First stop band for sound in a laminate of four layers

Longitudinal waves cross an infinite laminate of period 1, obeying −(p u′)′ = λ w u with λ = (2πν)². Its layers have thicknesses d = 0.2, 0.6, 0.1 and 0.1, moduli p = 20, 50, 10 and 2, and densities w = 8, 8, 3 and 3. Bound the frequencies ν₁ and ν₂ at the edges of the first gap.

Bounds are rounded outwards (lower ones down, upper ones up). Percentages come from the printed numbers, and those after “at least” are rounded down.

The edges are the two lowest antiperiodic eigenvalues λⱼ = 1/xⱼ, and by Hadamard's theorem the period's transfer matrix has (2 + tr T)/4 = Π(1 − λxⱼ). A layer with r = d/p, m = wd and φ² = λrm multiplies (u, pu′) by [[cos φ, r sin φ/φ], [−λm sin φ/φ, cos φ]]. The running product T is a power series with exact rational coefficients, shown here cut short and rounded:

through layer | r | m | T₁₁ | T₁₂ | T₂₁ | T₂₂
1 | 0.01 | 1.6 | 1 − 0.008λ + 1.0667×10⁻⁵λ² | 0.01 − 2.6667×10⁻⁵λ | −1.6λ + 0.0042667λ² | 1 − 0.008λ + 1.0667×10⁻⁵λ²
2 | 0.012 | 4.8 | 1 − 0.056λ + 0.00061483λ² | 0.022 − 0.00052587λ | −6.4λ + 0.13483λ² | 1 − 0.0848λ + 0.00096811λ²
3 | 0.01 | 0.3 | 1 − 0.1215λ + 0.0020795λ² | 0.032 − 0.0014119λ | −6.7λ + 0.16138λ² | 1 − 0.0929λ + 0.0012567λ²
4 | 0.05 | 0.3 | 1 − 0.464λ + 0.011906λ² | 0.082 − 0.0064219λ | −7λ + 0.24883λ² | 1 − 0.11λ + 0.0024104λ²

The full, unrounded product has
(2 + tr T)/4 ≈ 1 − 0.1435 λ + 0.00357921 λ² − 3.46184×10⁻⁵ λ³ + 1.79732×10⁻⁷ λ⁴ − 5.83459×10⁻¹⁰ λ⁵ + …

The xⱼ are the Green's operator's eigenvalues, all positive, and Newton's identities give its traces sₙ = Σ xⱼⁿ:
s₁ = Σr Σm/4 = 0.082×7/4 = 0.1435
s₂ ≈ 0.1435 s₁ − 0.00357921 × 2 ≈ 0.0134338
s₃ ≈ 0.1435 s₂ − 0.00357921 s₁ + 3.46184×10⁻⁵ × 3 ≈ 0.00151799
s₄ ≈ 0.1435 s₃ − 0.00357921 s₂ + 3.46184×10⁻⁵ s₁ − 1.79732×10⁻⁷ × 4 ≈ 0.000173998
s₅ ≈ 0.1435 s₄ − 0.00357921 s₃ + 3.46184×10⁻⁵ s₂ − 1.79732×10⁻⁷ s₁ + 5.83459×10⁻¹⁰ × 5 ≈ 1.99777×10⁻⁵

Since x₁ ≤ s₁, ν₁ ≥ 0.420 (Lyapunov, Krein). The ratio sₙ/sₙ₋₁ bounds x₁ from below, being a weighted mean of the xⱼ. Likewise the roots of (s₃ − xs₂)(s₅ − xs₄) = (s₄ − xs₃)² are Ritz values, and bound x₁ and x₂ from below. From these s₂ to s₅, x² − 0.12814x + 0.0015273 ≈ 0, so x₁ ≥ 0.11484 and x₂ ≥ 0.0132. Each leaves less of s₅ for the other: x₁⁵ + x₂⁵ ≤ s₅, with x₂ ≤ x₁, gives x₁ ≤ 0.11485 and x₂ ≤ 0.0206. The exact traces confirm all four. Without rounding, in terms of ν = 1/(2π√x), and ending at other traces, against a true gap of about 0.8383 (uncertified, from the roots of 2 + tr T):

last trace | ν₁ | ν₂ | share of the gap proved
1 | ≥ 0.420 | ≥ 0.594 | none
2 | [0.467, 0.521] | ≥ 0.608 | 10.4%
3 | [0.4694, 0.4735] | ≥ 0.774 | 35.8%
4 | [0.46962, 0.46985] | [0.943, 1.810] | 56.4%
5 | [0.4696415, 0.4696477] | [1.13, 1.39] | 78.8%
6 | [0.4696422, 0.4696424] | [1.244, 1.323] | 92.4%
7 | [0.4696422, 0.4696423] | [1.290, 1.312] | 97.9%
8 | [0.4696422, 0.4696423] | [1.3035, 1.3088] | 99.5%
9 | [0.4696422, 0.4696423] | [1.3068, 1.3082] | 99.9%

Nine traces take 30 ms and forbid 0.4696423 < ν < 1.3068, a band 94% as wide as its central frequency. By their upper bounds, the two edges supply at least 80% and 10% of s₁, and 99% and 0.21% of s₃. The travel time is Σ√(rm) ≈ 0.1265 + 0.2400 + 0.05477 + 0.1225, so Bragg's condition gives ν ≈ 0.920, inside the gap.